The 3dπ level of Li²⁺ beside an antiproton at R = 12 bohr

An electron in ℝ³ has H = −½Δ − 3/r_A + 1/r_B in atomic units, with A and B fixed 12 apart. In ξ = (r_A+r_B)/12 and η = (r_B−r_A)/12, 3dπ has axial angular momentum m = 1, no node in ξ and one node in η. We enclose the 3dπ eigenvalue E.

Bounds are rounded outwards (lower ones down, upper ones up). Gaps and percentages come from the printed numbers, unless stated otherwise.

At R = 0 the level is the 3d state of charge 2, at −2/9. At large R, 3dπ becomes A's n = 3 parabolic state with n₁ = 0, n₂ = 1, at −1/2. The multipole series −1/2 + 1/R + 3/(2R²) − 1/R³ estimates −0.4068, without proof.

With E = −(1/72)p², 2r_Ar_B(H−E) splits into
X = −∂(ξ²−1)∂ + 1/(ξ²−1) + p²(ξ²−1) − 24ξ on ξ > 1 and Y = −∂(1−η²)∂ + 1/(1−η²) + p²(1−η²) − 48η on |η| < 1.
Let α be X's lowest eigenvalue, and β Y's second. Both grow with p, and they cancel at the p of 3dπ. So any p and λ with α ≥ λ ≥ −β prove E ≥ −(1/72)p², and the reverse inequalities prove the reverse.

For a lower bound take p = 5.47 and λ = −4.6, and put ν = 24/2p = 1200/547 and x = 10.94(ξ−1). Expand in Laguerre functions, f = √x e^(−x/2) Σ cₖLₖ⁽¹⁾(x), whose squared norms go as the binomials C(k+1,1). X is the diagonal 21.88(k+1) − ν(ν−1) − 24, plus D†D with D = x d/dx + x/2 − 653/547, minus 5.47/(x+21.88). D†D is a sum of squares that link neighbouring k. The last term is −1/4 plus more squares, since f²x/(x+21.88) is the minimum of (f−d)² + xd²/21.88 over a second series d with coefficients dₖ. Dropping the squares that reach k ≥ 2 can only lower X + 4.6. It leaves a diagonal tail ≥ 43.3 and this form, exact in the proof and rounded here:
−0.3889c₀² + 42.98c₁² + (0.6938c₀ + 2c₁)² + 0.25(c₀ − d₀)² + 0.5(c₁ − d₁)² + 0.02285(d₀ − d₁)².
Gaussian elimination, here and below on the exact form, gives the pivots 0.273 (d₀), 0.113 (c₀), 0.517 (d₁), 30.4 (c₁). Each negative one counts an eigenvalue under λ, and with no negative pivot, α ≥ −4.6.

On series Σ (2l+1)uₗPₗ⁽¹⁾(η) of associated Legendre functions, Y − 4.6 has the form Σ C(l+1,2)[(2l+1)(l²+l−52.6)uₗ² + 48(l+2)(uₗ−uₗ₊₁)² + 29.9209(l+2)(l+3)(uₗ−uₗ₊₂)²/(2l+3)]. Dropping the squares that reach l ≥ 10 leaves a tail ≥ 57.4 and this symmetric 9×9 band matrix:
l | diagonal | to l+1 | to l+2 | pivot
1 | 64.01 | −144 | −71.81 | 64.0
2 | 277.5 | −576 | −256.5 | −46.5
3 | 981.0 | −1440 | −598.4 | 12603
4 | 2785 | −2880 | −1142 | 3651
5 | 6723 | −5040 | −1933 | 4615
6 | 14369 | −8064 | −3016 | 6464
7 | 27957 | −12096 | −4435 | 9973
8 | 44265 | −17280 | – | 13837
9 | 53692 | – | – | 7104
With one negative pivot, β ≥ 4.6 and E ≥ −(1/72)(5.47)² ≥ −0.416.

For an upper bound keep every square, but set the coefficients with k ≥ 2 or l ≥ 10 to zero, which can only raise α and β. At p = 5.4, λ = −4.8 and ν = 20/9, X + 4.8 gives
−0.5660c₀² + 42.07c₁² + (0.7222c₀ + 2c₁)² + 2(−0.2778c₁)² + 0.25(c₀ − d₀)² + 0.5(c₁ − d₁)² + 0.02315(d₀ − d₁)² + 0.06944d₁²,
which is about −0.021 at (d₀, c₀, d₁, c₁) = (1, 1, 0, 0), so α < −4.8. Y − 4.8 gives Σ C(l+1,2)[(2l+1)(l²+l−52.8)uₗ² + 48(l+2)(uₗ−uₗ₊₁)² + 29.16(l+2)(l+3)(uₗ−uₗ₊₂)²/(2l+3)]:
l | diagonal | to l+1 | to l+2 | pivot
1 | 61.58 | −144 | −69.98 | 61.6
2 | 267.9 | −576 | −249.9 | −68.8
3 | 955.6 | −1440 | −583.2 | 8831
4 | 2731 | −2880 | −1113 | 3463
5 | 6625 | −5040 | −1884 | 4327
6 | 14208 | −8064 | −2939 | 5698
7 | 27711 | −12096 | −4323 | 6984
8 | 50143 | −17280 | – | 4324
9 | 85417 | – | – | −100760
With 2 negative pivots, β < 4.8 and E < −0.405.

Keeping N Laguerre and L Legendre terms, and tuning p, gives these bounds on E. The spreads are the distances between the two bounds on α, and on β, at the true p.
N | L | α spread | β spread | lower | upper | gap/(−E) | time
0 | 0 | – | – | −3.79 | none | – | 10 ms
2 | 3 | 0.0002 | 61 | −2.34 | −0.15 | 536% | 10 ms
2 | 5 | 0.0002 | 19 | −0.839 | −0.317 | 128% | 10 ms
2 | 7 | 0.0002 | 6 | −0.506 | −0.394 | 27% | 20 ms
2 | 9 | 0.0002 | 0.4 | −0.4132 | −0.4076 | 1.4% | 10 ms
2 | 11 | 0.0002 | 0.006 | −0.408352 | −0.408259 | 0.023% | 10 ms
2 | 13 | 0.0002 | 4×10⁻⁵ | −0.4082713 | −0.4082682 | 0.00076% | 10 ms
3 | 15 | 6×10⁻⁷ | 2×10⁻⁷ | −0.408268546 | −0.408268533 | 3.2×10⁻⁶% | 10 ms
The first row, with no squares, solves 4p + 12/p − 144/p² = 66.25. With long cuts but one whole group of squares omitted, the bound is −1.22 without 48(1−η) (199% too low), −1.10 without p²(1−η²) (169% too low), −0.4149 without D†D (1.6% too low) and −0.40859 without the differences of the dₖ (0.079% too low). The estimate −0.4068 was 0.36% too high.

Uncertified, the eigenfunctions of X and Y for 3dπ have ⟨ξ⟩ = 1.196, ⟨ξ²⟩ = 1.449, ⟨η⟩ = 0.684 and ⟨η²⟩ = 0.513. So ⟨1/r_A⟩ = (1/6)(1.196 + 0.684)/(1.449 − 0.513) = 0.335, ⟨1/r_B⟩ = (1/6)(1.196 − 0.684)/(1.449 − 0.513) = 0.0912. Their unrounded values give ⟨−½Δ⟩ = 0.505 and, by the virial theorem, dE/dR = −0.0080.

Changing B's charge at R = 12, cuts that reach a gap of 0.01% before rounding give:
Z_B | p | N | L | E
0 | 6.0 | 2 | 12 | [−0.50004, −0.49999]
−0.25 | 5.9 | 2 | 12 | [−0.47695, −0.47693]
−0.5 | 5.7 | 2 | 12 | [−0.45397, −0.45395]
−0.75 | 5.6 | 2 | 12 | [−0.43108, −0.43106]
−1 | 5.4 | 2 | 12 | [−0.40828, −0.40826]
−1.25 | 5.3 | 2 | 12 | [−0.38557, −0.38555]
−1.5 | 5.1 | 2 | 12 | [−0.36294, −0.36292]